Ground state of a quantum tree with three Dirichlet ends

The wires are CE, DF, EG, DO of length 1; AB, BC, CD, BO, EO of length 2. On each, the Hamiltonian is −d²/dx². At an end marked O, ψ = 0. At the vertices A to G, ψ is continuous and its outgoing slopes add up to zero. Bound the lowest level λ₁.

Bounds are rounded outwards (lower ones down, upper ones up), and the tabulated energies are rounded up. Gaps come from the printed bounds.

The total length is 14, and cutting AB, DF or EG would isolate a part from O, so rearrangement onto an interval with one free end gives λ₁ ≥ π²/784 ≥ 0.0125.

The torsion function w solves −w″ = 1. Its vertex values, named after the vertices, obey Σ(own − neighbour's)/ℓ = Σℓ/2, summed over a vertex's wires, of lengths ℓ:

A − B = 2
−A + 3B − C = 6
−B + 4C − D − 2E = 5
−C + 5D − 2F = 4
−2C + 5E − 2G = 4
−2D + 2F = 1
−2E + 2G = 1

So (A, B, C, D, E, F, G) = (648, 516, 504, 278, 446, 311, 479)/66.

wire | ℓ | w, with x from the first end | maximum | ∫w | ∫w²
AB | 2 | 108/11 − x²/2 | 108/11 at A | 604/33 | 168.2
BC | 2 | 86/11 + 10x/11 − x²/2 | 8.231 at x = 10/11 | 532/33 | 130.0
CD | 2 | 84/11 − 47x/66 − x²/2 | 84/11 at C | 413/33 | 80.3
CE | 1 | 84/11 − 25x/66 − x²/2 | 84/11 at C | 7.28 | 53.1
DF | 1 | 139/33 + x − x²/2 | 4.712 at F | 50/11 | 20.7
EG | 1 | 223/33 + x − x²/2 | 7.258 at G | 78/11 | 50.3
BO | 2 | 86/11 − 32x/11 − x²/2 | 86/11 at B | 280/33 | 46.2
DO | 1 | 139/33 − 245x/66 − x²/2 | 139/33 at D | 2.19 | 6.3
EO | 2 | 223/33 − 157x/66 − x²/2 | 223/33 at E | 245/33 | 35.2

For a positive function, the least value of −w″/w is a lower bound (Barta), so λ₁ ≥ 1/max w ≥ 0.1018. As a trial state, w gives λ₁ ≤ ∫w/∫w² ≈ 83.95/590.3, at most 0.1423.

Grounding one more vertex (ψ = 0 there) gives a lowest level of at most λ₂. The new torsion function peaks at 37/6 for A, 211/42 for B, 6 for C, 115/13 for D, 146/19 for E, 9.339 for F and 8.592 for G. With B grounded it has A = 2, C = 30/7, D = 65/21, E = 95/21, F = 151/42, G = 211/42 and peaks at G, so Barta gives λ₂ ≥ 0.199.

With more digits, the energy of w is 83.955/590.29 ≈ 0.14223, and its variance is 14/590.29 − 0.14223² ≈ 0.00349. Temple's bound is 0.14223 − 0.00349/(0.199 − 0.14223), so λ₁ ≥ 0.0807, no better than Barta's 0.1018. Each further step solves −v″ = w and replaces w by v. The table gives its energy and variance, and Temple's bound both with λ₂ ≥ 0.199 and with λ₂ ≥ 0.327, which an exact count of levels proves.

step | upper | variance | lower, with 0.199 | with 0.327 | smaller gap/upper | time so far
1 | 0.14223 | 0.00349 | 0.0807 | 0.1233 | 13% | <1 ms
2 | 0.138981 | 0.0001023 | 0.13727 | 0.13843 | 0.40% | 2 ms
3 | 0.13858432 | 1.59×10⁻⁵ | 0.138321 | 0.138499 | 0.062% | 3 ms
4 | 0.1385166 | 2.8×10⁻⁶ | 0.138470 | 0.138501 | 0.011% | 5 ms